Testing six moments of three qubits

X, Y, Z are Pauli matrices. Does any state have these means?
  (a) ⟨X₁⟩ = −0.8, ⟨X₂X₃⟩ = 0.5, ⟨Z₁X₂⟩ = −0.4, ⟨Z₁X₃⟩ = −0.8, ⟨Z₁Z₂⟩ = 0.6, ⟨Z₂X₃⟩ = −0.8
  (b) ⟨X₁⟩ = −0.4, ⟨X₂X₃⟩ = 0.6, ⟨Z₁X₂⟩ = 0.5, ⟨Z₁X₃⟩ = 0.1, ⟨Z₁Z₂⟩ = −0.6, ⟨Z₂X₃⟩ = 0.7
  (c) ⟨X₁⟩ = 0, ⟨X₂X₃⟩ = 0, ⟨Z₁X₂⟩ = −0.9, ⟨Z₁X₃⟩ = −0.1, ⟨Z₁Z₂⟩ = 0.5, ⟨Z₂X₃⟩ = 0.4
  (d) ⟨X₁⟩ = 0.4, ⟨X₂X₃⟩ = −0.4, ⟨Z₁X₂⟩ = 0.4, ⟨Z₁X₃⟩ = −0.8, ⟨Z₁Z₂⟩ = 0.6, ⟨Z₂X₃⟩ = −1

(a) For A = x₁ + x₂·Z₁X₂ + x₃·iY₁X₂ + x₄·iY₂ + x₅·X₂X₃ with real x, every state has ⟨A†A⟩ = xᵀMx ≥ 0. Here Mᵢⱼ is the real part of ⟨Oᵢ†Oⱼ⟩, for the operators O in A:
  M₁₁ = 1; M₁₂ = ⟨Z₁X₂⟩; M₁₃ = 0; M₁₄ = 0; M₁₅ = ⟨X₂X₃⟩
  M₂₂ = 1; M₂₃ = ⟨X₁⟩; M₂₄ = −⟨Z₁Z₂⟩; M₂₅ = ⟨Z₁X₃⟩
  M₃₃ = 1; M₃₄ = 0; M₃₅ = 0
  M₄₄ = 1; M₄₅ = −⟨Z₂X₃⟩
  M₅₅ = 1
With the given numbers, M = [[1, −0.4, 0, 0, 0.5], [−0.4, 1, −0.8, −0.6, −0.8], [0, −0.8, 1, 0, 0], [0, −0.6, 0, 1, 0.8], [0.5, −0.8, 0, 0.8, 1]]. No principal 2 × 2 minor is negative. Completing squares,
  10xᵀMx = (2/5)(−4x₂ + 5x₃)² + (2/5)(−3x₂ + 5x₄ + 4x₅)² + (1/10)(10x₁ − 4x₂ + 5x₅)² + (1/110)(−12x₂ + 11x₅)² − (32/11)x₂².

The squared forms are independent, so a negative coefficient makes xᵀMx negative for some x, and no state has these means. For example, A = Z₁X₂ + iY₁X₂ + X₂X₃ demands 3 + 2⟨X₁⟩ + 2⟨Z₁X₃⟩ ≥ 0, but 3 + 2·(−0.8) + 2·(−0.8) = −0.2.

(b) With the given numbers, M = [[1, 0.5, 0, 0, 0.6], [0.5, 1, −0.4, 0.6, 0.1], [0, −0.4, 1, 0, 0], [0, 0.6, 0, 1, −0.7], [0.6, 0.1, 0, −0.7, 1]]. Completing squares,
  10xᵀMx = (2/5)(−2x₂ + 5x₃)² + (1/10)(10x₁ + 5x₂ + 6x₅)² + (1/10)(6x₂ + 10x₄ − 7x₅)² + (1/150)(22x₂ + 15x₅)² − (139/150)x₂².

No state has these means: A = 1 + 3Z₁X₂ + iY₁X₂ − 4iY₂ − 4X₂X₃ demands 43 + 6⟨Z₁X₂⟩ − 8⟨X₂X₃⟩ + 6⟨X₁⟩ + 24⟨Z₁Z₂⟩ − 24⟨Z₁X₃⟩ − 32⟨Z₂X₃⟩ ≥ 0, but 43 + 6·0.5 − 8·0.6 + 6·(−0.4) + 24·(−0.6) − 24·0.1 − 32·0.7 = −0.4.

(c) With the given numbers, M = [[1, −0.9, 0, 0, 0], [−0.9, 1, 0, −0.5, −0.1], [0, 0, 1, 0, 0], [0, −0.5, 0, 1, −0.4], [0, −0.1, 0, −0.4, 1]]. Completing squares,
  10xᵀMx = 10x₃² + (1/10)(10x₁ − 9x₂)² + (1/10)(−5x₂ + 10x₄ − 4x₅)² + (3/70)(−5x₂ + 14x₅)² − (117/70)x₂².

No state has these means: A = 2 + 2Z₁X₂ + iY₂ + X₂X₃ demands 10 + 8⟨Z₁X₂⟩ + 4⟨X₂X₃⟩ − 4⟨Z₁Z₂⟩ + 4⟨Z₁X₃⟩ − 2⟨Z₂X₃⟩ ≥ 0, but 10 + 8·(−0.9) − 4·0.5 + 4·(−0.1) − 2·0.4 = −0.4.

(d) With the given numbers, M = [[1, 0.4, 0, 0, −0.4], [0.4, 1, 0.4, −0.6, −0.8], [0, 0.4, 1, 0, 0], [0, −0.6, 0, 1, 1], [−0.4, −0.8, 0, 1, 1]]. Completing squares,
  5xᵀMx = (1/5)(2x₂ + 5x₃)² + (1/5)(5x₁ + 2x₂ − 2x₅)² + (1/5)(−3x₂ + 5x₄ + 5x₅)² + (1/40)(8x₂ − x₅)² − (33/40)x₅².

No state has these means: A = 1 − 2iY₂ + 2X₂X₃ demands 9 + 4⟨X₂X₃⟩ + 8⟨Z₂X₃⟩ ≥ 0, but 9 + 4·(−0.4) + 8·(−1) = −0.6.